Classical Heisenberg spins on the rectangular lattice, with J₁, J₂, J₃, J₄ and J₆

The infinite rectangular lattice consists of the integer points (x, y), with metric R² = x² + 2y². Each site has a classical unit vector S in three dimensions, and H = Σ J Sᵢ·Sⱼ, counting each pair once, with couplings labelled by symmetry class.

class | R² | example | pairs per site
1 | 1 | (0,0) to (1,0) | 1
2 | 2 | (0,0) to (0,1) | 1
3 | 3 | (0,0) to (1,1) | 2
4 | 4 | (0,0) to (2,0) | 1
6 | 8 | (0,0) to (0,2) | 1

Bound the ground-state energy per site, E₀, for (J₁, J₂, J₃, J₄, J₆) = (4, 1, 1, 2, 1), (4, 1, 3, 4, −2), (10, 5, 2, 3, −2) and (12, 10, 6, −5, 1).

Upper bounds given as decimals are rounded up. Gaps come from the printed bounds.

The Luttinger–Tisza method relaxes |S| = 1 on every site to ⟨|S|²⟩ = 1 on average. The energy is then a quadratic form in Fourier modes, so E₀ ≥ min λ(k), where λ is Λ = ½ Σ J e^(ik·r), summed over the separations r. Here k·r = ux + vy.
Λ = J₁ cos u + J₂ cos v + 2J₃ cos u cos v + J₄ cos 2u + J₆ cos 2v

Symmetric points of the zone give:
k₁ = (0°, 0°): J₁ + J₂ + 2J₃ + J₄ + J₆
k₂ = (180°, 0°): J₂ + J₄ + J₆ − J₁ − 2J₃
k₃ = (0°, 180°): J₁ − J₂ − 2J₃ + J₄ + J₆
k₄ = (180°, 180°): 2J₃ + J₄ + J₆ − J₁ − J₂

For (4, 1, 1, 2, 1), in terms of each class's mean C = ⟨Sᵢ·Sⱼ⟩, the energy per site is E = 4C₁ + C₂ + 2C₃ + 2C₄ + C₆ ≥ −10. A squared sum of the spins a, b, c, … of a cluster is never negative, and averaging it over the cluster's symmetry images constrains these means. Brackets give the classes of its pairs.
On the straight row a (0,0), b (1,0), c (2,0) [ab, bc in class 1; ac in 4], L₁ = ⟨|a + b + c|²⟩ = 3 + 4C₁ + 2C₄ ≥ 0.
On the 5-site cluster a (0,−1), b (−1,0), c (0,0), d (1,0), e (0,1) [bc, cd in 1; ac, ce in 2; ab, ad, be, de in 3; bd in 4; ae in 6], L₂ = ⟨|a + b + c + d + e|²⟩ = 5 + 4C₁ + 4C₂ + 8C₃ + 2C₄ + 2C₆ ≥ 0. So E + 4 = (3/4)L₁ + (1/4)L₂ + (1/2)(1 + C₆) ≥ 0.
In floating point, λ = 10, −2, 4, 0 at the symmetric points. The least found is −4, at k = (120°, 90°).
Coplanar spins at azimuth k·r on the site at r, with k = (120°, 90°), all at polar angle 90° (as whenever none is given), have C = (−1/2, 0, 0, −1/2, −1) and E = −4. So E₀ = −4. Relative to the size of the upper bound, the gaps were 150% (bonds) and 0 (squares). The lower bound used only ⟨|S|²⟩ = 1, so it holds for every mode. The uniform mode has eigenvalue 10, so at magnetization M, E ≥ −4 + 14M², and a field h ≥ 28, which adds −hM, saturates the spins.

For (4, 1, 3, 4, −2), E = 4C₁ + C₂ + 6C₃ + 4C₄ − 2C₆ ≥ −17.
On the rectangle a (0,0), b (2,0), c (0,2), d (2,2) [ab, cd in 4; ac, bd in 6; ad, bc in a further class 9, with R² = 12], ⟨|a + b − c − d|²⟩ = 4 + 4C₄ − 4C₆ − 4C₉, so 1 + C₄ − C₆ − C₉ ≥ 0. On a (0,0), b (1,0), c (2,0), d (0,2), e (1,2), f (2,2) [ab, bc, de, ef in 1; ac, df in 4; ad, be, cf in 6; ae, bd, bf, ce in a further class 7, with R² = 9; af, cd in 9], ⟨|a + b + c − d − e − f|²⟩ = 6 + 8C₁ + 4C₄ − 6C₆ − 8C₇ − 4C₉, so 3 + 4C₁ + 2C₄ − 3C₆ − 4C₇ − 2C₉ ≥ 0. On a (0,0), b (1,0), c (2,0), d (1,1), e (0,2), f (1,2), g (2,2) [ab, bc, ef, fg in 1; bd, df in 2; ad, cd, de, dg in 3; ac, eg in 4; ae, bf, cg in 6; af, be, bg, cf in 7; ag, ce in 9], ⟨|2a + b + 2c + 3d + 2e + f + 2g|²⟩ = 27 + 16C₁ + 12C₂ + 48C₃ + 16C₄ + 18C₆ + 16C₇ + 16C₉ ≥ 0. Adding these three with weights 8, 4 and 1 cancels C₇ and C₉ and leaves L₃ = 47 + 32C₁ + 12C₂ + 48C₃ + 32C₄ − 2C₆ ≥ 0. So E + 65/8 = (1/8)L₃ + (1/2)(1 − C₂) + (7/4)(1 − C₆) ≥ 0.
Here λ = 13, −7, −1, 3 at the symmetric points. A numerical search suggests the line k = (q, 0). Along it, with t = cos q, λ = 8t² + 10t − 5, which is least at t = −5/8, where it is −65/8. The least found is −65/8, at k = (128.7°, 0°).
Coplanar spins with k = (128.7°, 0°) have C = (−0.62524, 1, −0.62524, −0.21814, 1) and E ≤ −8.1249. So −65/8 ≤ E₀ ≤ −8.1249. The gaps were 109% (bonds) and 0.0012% (squares, at the level of rounding).

For (10, 5, 2, 3, −2), E = 10C₁ + 5C₂ + 4C₃ + 3C₄ − 2C₆ ≥ −24.
On the rectangle a (0,0), b (1,0), c (0,1), d (1,1) [ab, cd in 1; ac, bd in 2; ad, bc in 3], ⟨|a + b + c + d|²⟩ = 4 + 4C₁ + 4C₂ + 4C₃, so L₄ = 1 + C₁ + C₂ + C₃ ≥ 0. So E + 23/2 = (3/2)L₁ + 4L₄ + (1 + C₂) + 2(1 − C₆) ≥ 0.
Here λ = 20, −8, 2, −10 at the symmetric points. A numerical search suggests the line k = (q, 180°). Along it, with t = cos q, λ = 6t² + 6t − 10, which is least at t = −1/2, where it is −23/2. The least found is −23/2, at k = (120°, 180°).
Coplanar spins with k = (120°, 180°) have C = (−1/2, −1, 1/2, −1/2, 1) and E = −23/2. So E₀ = −23/2. The gaps were 109% (bonds) and 0 (squares).

For (12, 10, 6, −5, 1), E = 12C₁ + 10C₂ + 12C₃ − 5C₄ + C₆ ≥ −40. Better, E + 37/2 = (1/2)L₂ + 8L₄ + 2(1 + C₁) + 6(1 − C₄) ≥ 0.
Here λ = 30, −18, −14, −14 at the symmetric points. A numerical search suggests the line k = (180°, q). Along it, with t = cos q, λ = 2t² − 2t − 18, which is least at t = 1/2, where it is −37/2. The least found is −37/2, at k = (180°, 60°).
Coplanar spins with k = (180°, 60°) have C = (−1, 1/2, −1/2, 1, −1/2) and E = −37/2. So E₀ = −37/2. The gaps were 116% (bonds) and 0 (squares).